Certified correlations of the spin-1 Heisenberg two-leg ladder with four-spin exchange

Each cell n ∈ ℤ has spins aₙ and bₙ of length 1 (ħ = 1), and

H = Σₙ [aₙ·aₙ₊₁ + bₙ·bₙ₊₁ − 0.5 aₙ·bₙ − (aₙ·aₙ₊₁)(bₙ·bₙ₊₁)].

Bound the mean of O = (bₙ·aₙ₊₁)², averaged over n, in every ground state, and then other correlations.

Bounds are rounded outwards (lower ones down, upper ones up). Widths come from the printed bounds.

The spectrum of O runs from 1 to 4. A matrix-product state of bond dimension χ = 48 has energy at most U = −5.0077 per cell. A ground state of H is a trial state for H + tΣₙO, so if that operator's energy is at least L(t), then t⟨O⟩ ≥ L(t) − U.

For t = −1, that operator is the sum of the translates of

K = 0.55 a₁·a₂ + 0.45 a₂·a₃ + 0.45 b₁·b₂ + 0.55 b₂·b₃ + 0.45 a₁·b₁ − 1.4 a₂·b₂ + 0.45 a₃·b₃ − 0.5 (a₁·a₂)(b₁·b₂) − 0.5 (a₂·a₃)(b₂·b₃) − 0.5 (b₁·a₂)² − 0.5 (b₂·a₃)².

The lowest sectors of K begin at −7.304 for total spin 0, −7.339 for 1 and −7.370 for 2. So ⟨O⟩ ≤ (−7.370 + 5.0077)/(−1) ≤ 2.363.

Averaged over translations, any state's density matrix on the consecutive sites a₁, b₁, a₂, b₂, a₃, b₃, a₄ (written a₁…a₄) has equal marginals on its first and last five spins. Minimizing the energy over all such matrices, at round values of t picked with hindsight from the optimization below, gives:

t | L(t) | ⟨O⟩
−2 | −9.830 | ≤ 2.412
−1 | −7.332 | ≤ 2.325
−0.5 | −6.320 | ≤ 2.625
1 | −4.011 | ≥ 0.996
2 | −2.814 | ≥ 1.096
5 | 0.391 | ≥ 1.079

With t optimized for each side, and shown rounded, the interval closes as follows. Each row rests on separate certificates, which are not printed. At infinite t, H drops out, which leaves a bound on O alone, such as an end of its spectrum. Widths are fractions of the operator's spectral range.

best cluster tried of each length, by L(0) | L(0) | best t (lower, upper) | ⟨O⟩ | width | time
a₁…b₂ | −8.063 | ∞, −3.134 | 1 to 3.375 | 79% | 0.07 s
a₁…a₃ | −6.579 | ∞, −2.151 | 1 to 2.675 | 56% | 0.1 s
a₁…b₃ | −5.448 | 2.5, −1.2 | 1.079 to 2.341 | 42% | 0.2 s
a₁…a₄ | −5.444 | 2.484, −1.223 | 1.101 to 2.309 | 40% | 1 s

Without any U, a₁…a₄ allows 1 to 4; with U = −3.49999 (χ = 1), 1 to 3.138; with U = −4.076 (χ = 2), 1 to 2.877; with U = −4.83 (χ = 4), 1.045 to 2.442; with U = −4.921 (χ = 8), 1.070 to 2.376.

The same method bounds other means. The last two columns, from the density matrix that gives L(0) and from the trial state, are uncertified.

operator | spectral range | proved on a₁…a₄ | width | at L(0) | trial state
aₙ·aₙ₊₁ | 3 | −1.501 to −1.171 | 11% | −1.459 | −1.360
aₙ·bₙ | 3 | −0.445 to 0.973 | 47% | 0.509 | 0.656
(aₙ·aₙ₊₁)(bₙ·bₙ₊₁) | 6 | 1.815 to 2.426 | 10% | 2.271 | 1.959
(aₙ·bₙ)² | 3 | 1 to 1.713 | 24% | 1.116 | 1.067
bₙ·aₙ₊₁ | 3 | −1.207 to 0.422 | 54% | −0.516 | −0.655
(bₙ·aₙ₊₁)² | 3 | 1.101 to 2.309 | 40% | 1.628 | 1.714
bₙ·aₙ₊₂ | 3 | −0.491 to 0.985 | 49% | 0.475 | 0.582
aₙ·aₙ₊₂ | 3 | 0.404 to 1 | 20% | 0.966 | 0.787
aₙ·bₙ₊₂ | 3 | −0.629 to 0.985 | 54% | 0.475 | 0.583

These averages over n have consequences. The spins aₙ and aₙ₊₁ are entangled for at least some n, as −1.171 < −1, the limit for separable states. The signs of ⟨aₙ·bₙ⟩, ⟨bₙ·aₙ₊₁⟩, ⟨bₙ·aₙ₊₂⟩ and ⟨aₙ·bₙ₊₂⟩ stay open.